Weighted Anderson clusters for a spin-½ Heisenberg strip with two sites, two triangles and three squares per cell

Each cell n ∈ ℤ has spins aₙ and bₙ of length ½ (ħ = 1), and

H = Σₙ [aₙ·bₙ + bₙ·aₙ₊₁ + 0.5 (aₙ·aₙ₊₁ + aₙ·aₙ₊₂ + bₙ·bₙ₊₂)].

Bound the ground-state energy per cell, e, by sharing each coupling among its copies in a finite cluster, equally and then optimally.

Gaps come from the printed, rounded bounds.

If the translates of K add up to H, then e is at least K's lowest level. All bounds are verified and rounded outwards. On the consecutive sites a₁, b₁, a₂, b₂, a₃, b₃ (written a₁…b₃), equal shares give

K = (1/3) (a₁·b₁ + a₂·b₂ + a₃·b₃) + (1/2) (b₁·a₂ + b₂·a₃ + a₁·a₃ + b₁·b₃) + (1/4) (a₁·a₂ + a₂·a₃).

The sectors of K begin at −1.182 for total spin 0 (5 multiplets), −1.049 for 1 (9), −0.247 for 2 (5) and 0.875 for 3 (1). So e ≥ −1.182.

The lowest multiplet has ⟨a₁·b₁⟩ = −0.19, ⟨a₂·b₂⟩ = −0.64 and ⟨a₃·b₃⟩ = −0.19; ⟨b₁·a₂⟩ = −0.11 and ⟨b₂·a₃⟩ = −0.25; ⟨a₁·a₂⟩ = −0.25 and ⟨a₂·a₃⟩ = 0.15. To first order, moving part of a positive coupling to a copy with a higher mean raises the level, though the joint optimum need not follow this for every copy. Optimizing and rounding gives

K = 0.5 a₁·b₁ + 0.15 a₂·b₂ + 0.35 a₃·b₃ + 0.55 b₁·a₂ + 0.45 b₂·a₃ + 0.3 a₁·a₂ + 0.2 a₂·a₃ + 0.5 a₁·a₃ + 0.5 b₁·b₃.

The sectors of K begin at −1.120 for total spin 0, −1.115 for 1, −0.315 for 2 and 0.875 for 3. So e ≥ −1.120. This cluster's −1.118 in the table below uses the shares before rounding.

Matrix-product states of bond dimension χ give e ≤ −0.793 (χ = 2), −0.838 (χ = 4), −0.885 (χ = 8), −0.902 (χ = 16), −0.906 (χ = 32) and −0.908 (χ = 48). For 11 of the 18 clusters tried, picked by their results, the table has the lower bound with equal shares, that level's total spin, and the bound with optimized shares. A gap is the distance to −0.908 as a fraction of |e| ≈ 0.908.

cluster | spins | states | equal shares | total spin | gap | optimized | gap | time
a₁…b₃ | 6 | 64 | −1.182 | 0 | 30% | −1.118 | 23% | 0.02 s
a₁…a₄ | 7 | 128 | −1.105 | ½ | 22% | −1.102 | 21% | 0.03 s
a₁…b₄ | 8 | 256 | −1.121 | 0 | 23% | −1.100 | 21% | 0.1 s
a₁…a₅ | 9 | 512 | −1.047 | ½ | 15% | −1.010 | 11% | 0.1 s
a₁…b₅ | 10 | 1024 | −1.051 | 0 | 16% | −0.982 | 8.1% | 0.4 s
b₁…b₆ | 11 | 2048 | −1.030 | ½ | 13% | −0.968 | 6.6% | 0.6 s
a₁…b₆ | 12 | 4096 | −1.005 | 0 | 11% | −0.957 | 5.4% | 1 s
a₁…a₇ | 13 | 8192 | −0.976 | ½ | 7.5% | −0.948 | 4.4% | 2 s
b₁…b₇ | 13 | 8192 | −1.003 | ½ | 10% | −0.948 | 4.4% | 3 s
a₁…b₇ | 14 | 16384 | −0.981 | 0 | 8.0% | −0.942 | 3.7% | 7 s
b₁…a₈ | 14 | 16384 | −0.981 | 0 | 8.0% | −0.942 | 3.7% | 8 s

So −0.942 ≤ e ≤ −0.908. The lower bound comes from the row a₁…b₇, by a separate certificate that is not printed. Optimized, b₁…b₆ already beats the −0.976 of 13 spins with equal shares. On b₁…b₆ optimizing gains 0.062. With the rest kept equal, reweighting aₙ·bₙ and bₙ·aₙ₊₁ alone recovers 79% of the unrounded gain; aₙ·aₙ₊₁, aₙ·aₙ₊₂ and bₙ·bₙ₊₂ alone, 23% (separate gains need not add up).

On b₁…a₈, the rounded shares below, listed from left to right, prove e ≥ −0.945. This cluster's −0.942 in the table above uses the shares before rounding. At the optimum, some state of the lowest level gives all copies of a term one mean. The means are uncertified.

term | copies' means at equal shares | new shares | common mean at the optimum | trial state
aₙ·bₙ | −0.20, −0.15, −0.27, −0.30, −0.19, −0.21 | 0.05, 0.19, 0.27, 0.28, 0.16, 0.05 | −0.306 | −0.192
bₙ·aₙ₊₁ | −0.56, −0.49, −0.38, −0.27, −0.32, −0.46, −0.51 | 0.02, 0.06, 0.26, 0.28, 0.28, 0.08, 0.02 | −0.324 | −0.456
aₙ·aₙ₊₁ | 0.05, −0.05, −0.02, 0.03, 0.02, 0.04 | 0.02, 0.11, 0.14, 0.16, 0.07, 0 | 0.008 | 0.017
aₙ·aₙ₊₂ | −0.31, −0.35, −0.31, −0.34, −0.37 | 0.09, 0.08, 0.16, 0.09, 0.08 | −0.317 | −0.268
bₙ·bₙ₊₂ | −0.33, −0.33, −0.31, −0.37, −0.34 | 0.08, 0.09, 0.16, 0.08, 0.09 | −0.317 | −0.268

Periodic rings have the uncertified energies per cell −0.8903 for 6 cells (above [−0.942, −0.908]), −0.8987 for 7 (above) and −0.9337 for 8 (inside).

With coupling J on aₙ·aₙ₊₁, aₙ·aₙ₊₂ and bₙ·bₙ₊₂, the cluster a₁…b₃ has these rounded best shares. The upper bounds use χ ≤ 16.

J | equal-share bound | shares of aₙ·bₙ | bₙ·aₙ₊₁ | aₙ·aₙ₊₁ | e ≥ | e ≤
0.25 | −0.893 | 0.391, 0.323, 0.286 | 0.527, 0.473 | 0.135, 0.115 | −0.892 | −0.824
0.75 | −1.523 | 0.5, 0.1, 0.4 | 0.6, 0.4 | 0.4, 0.35 | −1.409 | −1.047
1 | −1.875 | 0.5, 0.05, 0.45 | 0.6, 0.4 | 0.55, 0.45 | −1.730 | −1.221
1.5 | −2.595 | 0.5, 0, 0.5 | 0.5, 0.5 | 0.75, 0.75 | −2.407 | −1.602